Young-diagram inequalities for the SU(5) comb

For each n ∈ ℤ, the sites aₙ and bₙ have five states (colours), P swaps two sites, and

H = Σₙ [P(aₙ, aₙ₊₁) + P(aₙ, bₙ)].

Bound the ground-state energy per cell, e, in exact rationals.

Bounds are rounded outwards (lower ones down, upper ones up), but values after ≈ are rounded to the nearest. The gap and percentages come from the printed bounds.

Averaged over n, let x = ⟨P(aₙ, aₙ₊₁)⟩ and y = ⟨P(aₙ, bₙ)⟩, so that e = x + y. A block here is two groups of sites, with one coupling inside each and one between them. The sum P(A) of all swaps in a group equals Σ(column − row) over the boxes of its Young diagram, which has at most five rows and is written by row lengths. The swaps across are P(A; B) = P(A ∪ B) − P(A) − P(B), and α⊗β → γ gives the diagrams of A, B and A ∪ B. A block's lowest level, averaged over its images under the lattice's symmetries, is a linear inequality on the means, and a linear program combines these.

Single bonds give x ≥ −1 and y ≥ −1, so e ≥ −1 − 1 = −2. Such blocks of three, four, five or six gain nothing in x and y alone.

Bring in the uncoupled p = ⟨P(aₙ, bₙ₊₁) + P(bₙ, aₙ₊₁)⟩/2, which must cancel in the end:
- 2P(b₁, a₂; a₁) − P(b₁, a₂) is least for [11]⊗[1] → [111], at 2(−3 + 1) − (−1) = −3, tied with [2]⊗[1] → [21], so 2x + 2y − p ≥ −3.
- P(a₁, b₁, b₂, a₃, b₃; a₂) is least for [2111]⊗[1] → [21111], at −9 + 5 = −4, so 2x + y + 2p ≥ −4.
Then e = (1/3)(2x + 2y − p) + (1/6)(2x + y + 2p) + (1/6)y ≥ −1 − 2/3 − 1/6 = −11/6 ≈ −1.8333. An optimal point is x = −5/6, y = −1, p = −2/3.

Bring in the uncoupled q = ⟨P(aₙ, aₙ₊₂)⟩, which must cancel in the end:
- 3P(a₁, b₂, a₃; a₂) − P(a₁, b₂, a₃) is least for [111]⊗[1] → [1111], at 3(−6 + 3) − (−3) = −6, tied with [21]⊗[1] → [211] and [3]⊗[1] → [31], so 6x + 3y − 2p − q ≥ −6.
- P(a₁, b₂, b₃, a₄; a₂, a₃) − P(a₂, a₃) is least for [1111]⊗[2] → [21111], at (−9 + 6 − 1) − 1 = −5, tied with [211]⊗[11] → [21111], [211]⊗[2] → [2211] and [22]⊗[2] → [222], so x + 2y + 2p + 2q ≥ −5.
Then e = (1/15)(2x + y + 2p) + (2/15)(6x + 3y − 2p − q) + (1/15)(x + 2y + 2p + 2q) + (2/5)y ≥ −4/15 − 4/5 − 1/3 − 2/5 = −9/5 = −1.8. An optimal point is x = −4/5, y = −1, p = −7/10, q = −2/5.

All two-group blocks of up to six among seven consecutive sites (ordered a₁, b₁, a₂, …), with 10 unknowns, give e ≥ −61/34 ≈ −1.7941 from 5 inequalities, a separate certificate that is not printed. The uncoupled p and q were picked with hindsight, by trying subsets of the means in this program's certificate.

From above, take products of antisymmetrized blocks. A swap is −1 inside one, and between blocks its mean is the chance of equal colours. Periods of 1, 2, 3, 4 and 5 cells were searched.
- Single sites, repeated every two cells: give colour 1 to a₁, b₂ and colour 2 to b₁, a₂. Then x = 0 and y = 0, so e ≤ 0.
- Pairs, repeated every two cells: antisymmetrize a₁b₁ in colours {1, 2} and a₂b₂ in colours {3, 4}. Then x = 0 and y = −1, so e ≤ −1.
- Up to five sites, repeated every four cells: antisymmetrize a₁b₁a₂b₂ in colours {1, 2, 3, 4} and a₃b₃a₄b₄ in colours {1, 2, 3, 5}. Then x = (−2×1 + 2×3/16)/4 = −13/32 and y = −1, so e ≤ −45/32 ≈ −1.4063.

Numerically, weighted clusters of 7 sites certify e ≥ −1.746 (0.2 s), and a matrix-product state of bond dimension 32 certifies e ≤ −1.580 (13 s). The gap between the rational bounds −61/34 (from all two-group blocks) and −45/32 is 0.388, about 20% of the best upper bound's depth below the infinite-temperature energy of 0.4.

The matrix-product state has x = −0.616, y = −0.964, p = −0.507 and q = 0.096 (uncertified).